Interstitial ordering on the fcc lattice, with V₁, V₂ and V₄

The infinite fcc lattice consists of the integer points (x, y, z) with x + y + z even, with metric R² = x² + y² + z². Each site has an occupation n = 0 or 1, and H = Σ V nᵢnⱼ, counting each pair once, with couplings labelled by symmetry class. The particles model guest atoms in the octahedral holes of an fcc host, ignoring any lower symmetry of the host.

class | R² | example | pairs per site
1 | 2 | (0,0,0) to (1,1,0) | 6
2 | 4 | (0,0,0) to (2,0,0) | 3
4 | 8 | (0,0,0) to (2,2,0) | 6

Bound the least energy per site E₀ at each filling θ from 0 to 1/2, for (V₁, V₂, V₄) = (20, −9, −5), (12, −8, 3), (3, 2, −2), (3, 1, −2), (4, 2, 1), (10, 5, 1) and (3, −1, 1).

With spatial averages θ = ⟨n⟩ and P = ⟨nᵢnⱼ⟩, the energy per site is E = 6V₁P₁ + 3V₂P₂ + 6V₄P₄. An inequality that holds in every state of a small cluster can be averaged over all the cluster's symmetry images. That makes it a linear constraint on these moments in any configuration, periodic or not. Below, a, b, c, … are the values on a cluster's sites, in order, and brackets give the classes of their pairs. Coexisting domains of two structures attain the chord between their points (θ, E). Kanamori's method proves a chord to be E₀ by writing E minus the chord as a sum of nonnegative terms.

For (20, −9, −5), E = 120P₁ − 27P₂ − 30P₄. A search of periodic cells suggests these structures, with moments (θ, P₁, P₂, P₄):
I: the empty lattice; (0, 0, 0, 0); E = 0
II: particles only at (0,0,0), with periods (2,0,0), (0,2,0), (0,0,2) (4-site cell); (1/4, 0, 1/4, 1/4); E = −57/4
III: particles only where y ≡ 0 mod 2 (2-site cell); (1/2, 1/6, 1/2, 1/2); E = −17/2

On the pair a (0,0,0), b (2,0,0) [in class 2], L₁ = ⟨b(1−a)⟩ = θ − P₂ ≥ 0.
On (0,0,0), (2,2,0) [in class 4], L₂ = ⟨b(1−a)⟩ = θ − P₄ ≥ 0.
Chord I–II is exact, as E + 57θ = 27L₁ + 30L₂ + 120P₁ ≥ 0.
On the regular tetrahedron a (0,0,0), b (1,1,0), c (1,0,1), d (0,1,1) [all pairs in class 1], the integer N = a+b+c+d has ⟨N⟩ = 4θ and ⟨N²⟩ = 4θ + 12P₁, so (N−1)(N−2) ≥ 0 gives L₃ = 1 − 4θ + 6P₁ ≥ 0.
Chord II–III is exact, as E − (23θ − 20) = 27L₁ + 30L₂ + 20L₃ ≥ 0.

So at chemical potential μ the ground state has θ = 1/4 for −57 < μ < 23. A linear program at fixed θ also bounds E₀, starting from the range that the one-site moment leaves each term alone (Fréchet's inequalities). The table gives its bound at the θ of II and III as larger clusters are admitted, and the worst gap there, relative to the 97/4 by which III beats a random arrangement with the same θ, which has E = 63/4.

θ | 1/4 | 1/2 | gap
each term alone (Fréchet) | −57/4 | −57/2 | 82%
plus L on ≤ 4 sites | −57/4 | −17/2 | 0

For (12, −8, 3), E = 72P₁ − 24P₂ + 18P₄. The candidates are:
I: θ = 0, E = 0
IV: particles only where 2x + z ≡ 0 mod 4 (4-site cell); (1/4, 0, 1/6, 1/12); E = −5/2
V: particles only where 2x + z ≡ 0, 1 mod 4 (4-site cell); (1/2, 1/6, 1/3, 1/6); E = 7

On (0,0,0), (2,0,0), (0,2,0) [ab, ac in class 2; bc in 4], (b+c−a)(b+c−a−1) ≥ 0 gives L₄ = θ − 2P₂ + P₄ ≥ 0.
On the tetrahedron a (0,0,0), b (2,0,0), c (0,2,0), d (0,0,2) [ab, ac, ad in 2; bc, bd, cd in 4], N = b+c+d−a has ⟨N⟩ = 2θ and ⟨N²⟩ = 4θ − 6P₂ + 6P₄, so N(N−1) ≥ 0 gives L₅ = θ − 3P₂ + 3P₄ ≥ 0.
Chord I–IV is exact, as E + 10θ = 6L₄ + 4L₅ + 72P₁ ≥ 0.
Chord IV–V is exact, as E − (38θ − 12) = 12L₃ + 6L₄ + 4L₅ ≥ 0.
So θ = 1/4 for −10 < μ < 38. At θ = 1/2 the linear program's bound, with Fréchet's inequalities always kept, drops from 7 to −5 without L₃, 6 without L₄ and 6 without L₅. No other single L matters there.

For (3, 2, −2), E = 18P₁ + 6P₂ − 12P₄. The candidates are:
I: θ = 0, E = 0
VI: particles only at (0,0,0), with periods (2,2,0), (2,0,2), (0,2,2) (8-site cell); (1/8, 0, 0, 1/8); E = −3/2
VII: particles only at (0,0,0), with periods (1,0,1), (1,2,−1), (−1,2,1) (4-site cell); (1/4, 1/24, 0, 1/4); E = −9/4
VIII: particles only at (0,0,0), (1,0,1), (1,1,2), with periods (2,2,0), (2,0,2), (0,2,2) (8-site cell); (3/8, 1/8, 0, 3/8); E = −9/4
IX: particles only where x + y − z ≡ 0 mod 4 (2-site cell); (1/2, 1/4, 0, 1/2); E = −3/2

Chord I–VI is exact, as E + 12θ = 12L₂ + 18P₁ + 6P₂ ≥ 0.
On a (0,0,0), b (2,0,0), c (1,1,0), d (0,2,0), e (1,0,1), f (0,1,1), g (2,1,1), k (1,2,1), l (1,1,2), add these lines, whose means follow the arrows:
  4(b + d) − 2(a + c + e + f + g + k + l) → −6θ
  6(be + df) + 2(ac + ae + af + bg + ce + cf + cg + ck + dk + ef + eg + el + fk + fl + gk + gl + kl) + bc + cd → 48P₁
  2(cl + ek + fg) + ab + ad → 8P₂
  −10bd → −10P₄
  2(ag + ak + al) + bl + dl − 4(bf + de) → 0, in a further class 3, with R² = 6
Over 2⁹ states the least sum is −2, so L₆ = 1 − 3θ + 24P₁ + 4P₂ − 5P₄ ≥ 0.
Chord VI–VII is exact, as E − (−6θ − 3/4) = (33/4)L₂ + (3/4)L₆ + 3P₂ ≥ 0.
On the sites of L₆, add:
  4(b + d) − 4(a + c + e + f + g + k + l) → −20θ
  6(be + df) + 2(ac + ae + af + bg + ce + cf + cg + ck + dk + ef + eg + el + fk + fl + gk + gl + kl) + bc + cd → 48P₁
  2(cl + ek + fg) + ab + ad → 8P₂
  −12bd → −12P₄
  2(ag + ak + al) + bl + dl − 4(bf + de) → 0, in class 3
Over 2⁹ states the least sum is −6, so L₇ = 3 − 10θ + 24P₁ + 4P₂ − 6P₄ ≥ 0.
Chord VII–VIII is exact, as E + 9/4 = (15/2)L₂ + (3/4)L₇ + 3P₂ ≥ 0.
On the regular octahedron a (1,0,−1), b (1,−1,0), c (0,0,0), d (2,0,0), e (1,1,0), f (1,0,1) [ab, ac, ad, ae, bc, bd, bf, ce, cf, de, df, ef in 1; af, be, cd in 2], N = a+b+c+d+e+f has ⟨N⟩ = 6θ and ⟨N²⟩ = 6θ + 24P₁ + 6P₂, so (N−2)(N−3) ≥ 0 gives L₈ = 1 − 4θ + 4P₁ + P₂ ≥ 0.
Chord VIII–IX is exact, as E − (6θ − 9/2) = 12L₂ + (9/2)L₈ + (3/2)P₂ ≥ 0.
So θ = 1/8 for −12 < μ < −6, θ = 1/4 for −6 < μ < 0 and θ = 3/8 for 0 < μ < 6. At θ = 1/2 the linear program's bound drops from −3/2 to −9/4 without L₈. No other single L matters there.

For (3, 1, −2), E = 18P₁ + 3P₂ − 12P₄. The candidates are:
I: θ = 0, E = 0
VI: θ = 1/8, E = −3/2
II: θ = 1/4, E = −9/4
X: particles only at (0,0,0), (0,1,1), (0,1,3), with periods (2,2,0), (2,0,2), (0,2,2) (8-site cell); (3/8, 1/12, 1/4, 3/8); E = −9/4
III: θ = 1/2, E = −3/2

Chord I–VI is exact, as E + 12θ = 12L₂ + 18P₁ + 3P₂ ≥ 0.
Chord VI–II is exact, as E − (−6θ − 3/4) = (33/4)L₂ + (3/4)L₆ ≥ 0.
Chord II–X is exact, as E + 9/4 = (15/2)L₂ + (3/4)L₇ ≥ 0.
On the sites of L₆, add:
  3(b + d) − 6(a + c + e + f + g + k + l) → −36θ
  6(be + df) + 2(ac + ae + af + bg + ce + cf + cg + ck + dk + ef + eg + el + fk + fl + gk + gl + kl) + bc + cd → 48P₁
  2(cl + ek + fg) + ab + ad → 8P₂
  −12bd → −12P₄
  2(ag + ak + al) + bl + dl − 4(bf + de) → 0, in class 3
Over 2⁹ states the least sum is −12, so L₉ = 3 − 9θ + 12P₁ + 2P₂ − 3P₄ ≥ 0.
Chord X–III is exact, as E − (6θ − 9/2) = (15/2)L₂ + (3/2)L₉ ≥ 0.
So θ = 1/8 for −12 < μ < −6, θ = 1/4 for −6 < μ < 0 and θ = 3/8 for 0 < μ < 6. At θ = 1/2 the linear program's bound drops from −3/2 to −2 without L₉. No other single L matters there.

For (4, 2, 1), E = 24P₁ + 6P₂ + 6P₄. The candidates are:
I: θ = 0, E = 0
XI: particles only where 3x − 2y − z ≡ 0 mod 7 (7-site cell); (1/7, 0, 0, 0); E = 0
XII: particles only where 2x + z ≡ 0 mod 5 (5-site cell); (1/5, 0, 1/15, 0); E = 2/5
XIII: particles only where 2y − z ≡ 0, 3 mod 8 (8-site cell); (1/4, 1/48, 1/12, 0); E = 1
XIV: particles only where x − z ≡ 0 mod 3 (3-site cell); (1/3, 1/18, 1/9, 1/18); E = 7/3
V: θ = 1/2, E = 7

Chord I–XI is exact, as E = 24P₁ + 6P₂ + 6P₄ ≥ 0.
On a (0,0,0), b (2,0,0), c (1,1,0), d (0,2,0), e (2,2,0), f (1,0,1), g (0,1,1), k (2,1,1), l (1,2,1), m (0,0,2), o (2,0,2), p (1,1,2), r (0,2,2), s (2,2,2), add:
  −(a + b + c + d + e + f + g + k + l + m + o + p + r + s) → −14θ
  ac + af + ag + bc + bf + bk + cd + ce + cf + cg + ck + cl + dg + dl + ek + el + fg + fk + fm + fo + fp + gl + gm + gp + gr + kl + ko + kp + ks + lp + lr + ls + mp + op + pr + ps → 36P₁
  ab + ad + am + be + bo + de + dr + es + mo + mr + os + rs → 12P₂
  ae + ao + ar + bd + bm + bs + dm + ds + eo + er + ms + or → 12P₄
Over 2¹⁴ states the least sum is −2, so L₁₀ = 1 − 7θ + 18P₁ + 6P₂ + 6P₄ ≥ 0.
Chord XI–XII is exact, as E − (7θ − 1) = L₁₀ + 6P₁ ≥ 0.
On the sites of L₈, N = a+b+c+d+e+f has ⟨N⟩ = 6θ and ⟨N²⟩ = 6θ + 24P₁ + 6P₂, so (N−1)(N−2) ≥ 0 gives L₁₁ = 1 − 6θ + 12P₁ + 3P₂ ≥ 0.
Chord XII–XIII is exact, as E − (12θ − 2) = 2L₁₁ + 6P₄ ≥ 0.
On the regular tetrahedron a (0,0,0), b (2,2,0), c (2,0,2), d (0,2,2) [all pairs in class 4], N = a+b+c+d has ⟨N⟩ = 4θ and ⟨N²⟩ = 4θ + 12P₄, so (N−1)(N−2) ≥ 0 gives L₁₂ = 1 − 4θ + 6P₄ ≥ 0.
Chord XIII–XIV is exact, as E − (16θ − 3) = 2L₁₁ + L₁₂ ≥ 0.
Chord XIV–V is exact, as E − (28θ − 7) = 6L₈ + L₁₂ ≥ 0.
So θ = 1/7 for 0 < μ < 7, θ = 1/5 for 7 < μ < 12, θ = 1/4 for 12 < μ < 16 and θ = 1/3 for 16 < μ < 28. At θ = 1/2 the linear program's bound drops from 7 to 5 without L₈ and 6 without L₁₂. No other single L matters there.

For (10, 5, 1), E = 60P₁ + 15P₂ + 6P₄. The candidates are:
I: θ = 0, E = 0
XI: θ = 1/7, E = 0
XV: particles only where 3x + 5y − z ≡ 0 mod 12 (6-site cell); (1/6, 0, 0, 1/36); E = 1/6
XII: θ = 1/5, E = 1
XIII: θ = 1/4, E = 5/2
XIV: θ = 1/3, E = 16/3
V: θ = 1/2, E = 16

Chord I–XI is exact, as E = 60P₁ + 15P₂ + 6P₄ ≥ 0.
Chord XI–XV is exact, as E − (7θ − 1) = L₁₀ + 42P₁ + 9P₂ ≥ 0.
Chord XV–XII is exact, as E − (25θ − 4) = L₁₀ + 3L₁₁ + 6P₁ ≥ 0.
Chord XII–XIII is exact, as E − (30θ − 5) = 5L₁₁ + 6P₄ ≥ 0.
Chord XIII–XIV is exact, as E − (34θ − 6) = 5L₁₁ + L₁₂ ≥ 0.
Chord XIV–V is exact, as E − (64θ − 16) = 15L₈ + L₁₂ ≥ 0.
So θ = 1/7 for 0 < μ < 7, θ = 1/6 for 7 < μ < 25, θ = 1/5 for 25 < μ < 30, θ = 1/4 for 30 < μ < 34 and θ = 1/3 for 34 < μ < 64. At θ = 1/2 the linear program's bound drops from 16 to 11 without L₈ and 15 without L₁₂. No other single L matters there.

For (3, −1, 1), E = 18P₁ − 3P₂ + 6P₄. The candidates are:
I: θ = 0, E = 0
XII: θ = 1/5, E = −1/5
IV: θ = 1/4, E = 0
XVI: particles only where x + 2z ≡ 0, 3 mod 7 (7-site cell); (2/7, 1/42, 1/7, 1/21); E = 2/7
XVII: particles only where 3x − z ≡ 0, 2, 5, 7 mod 12 (12-site cell); (1/3, 1/18, 1/6, 1/18); E = 5/6
V: θ = 1/2, E = 3

Chord I–XII is exact, as E + θ = L₅ + 18P₁ + 3P₄ ≥ 0.
Chord XII–IV is exact, as E − (4θ − 1) = 2L₅ + L₁₁ + 6P₁ ≥ 0.
Chord IV–XVI is exact, as E − (8θ − 2) = L₃ + 2L₅ + L₁₁ ≥ 0.
On a cluster of 18 sites, optimized weights (not listed), checked on all 2¹⁸ states, give L₁₃ = 24 − 109θ + 180P₁ + 14P₂ + 19P₄ ≥ 0.
Chord XVI–XVII is not proved: E − ((23/2)θ − 1375/452) = (204/113)L₃ + (134/113)L₅ + (127/452)L₁₂ + (9/226)L₁₃ ≥ 0 falls 19/452 short, at moments (69/226, 25/678, 47/339, 25/678) for which no structure was found.
Chord XVII–V is exact, as E − (13θ − 7/2) = 3L₃ + L₅ + (1/2)L₁₂ ≥ 0.
So θ = 1/5 for −1 < μ < 4 and θ = 1/4 for 4 < μ < 8. This leaves out the structures next to an unproved chord.

The searches whose results were kept took 2 s.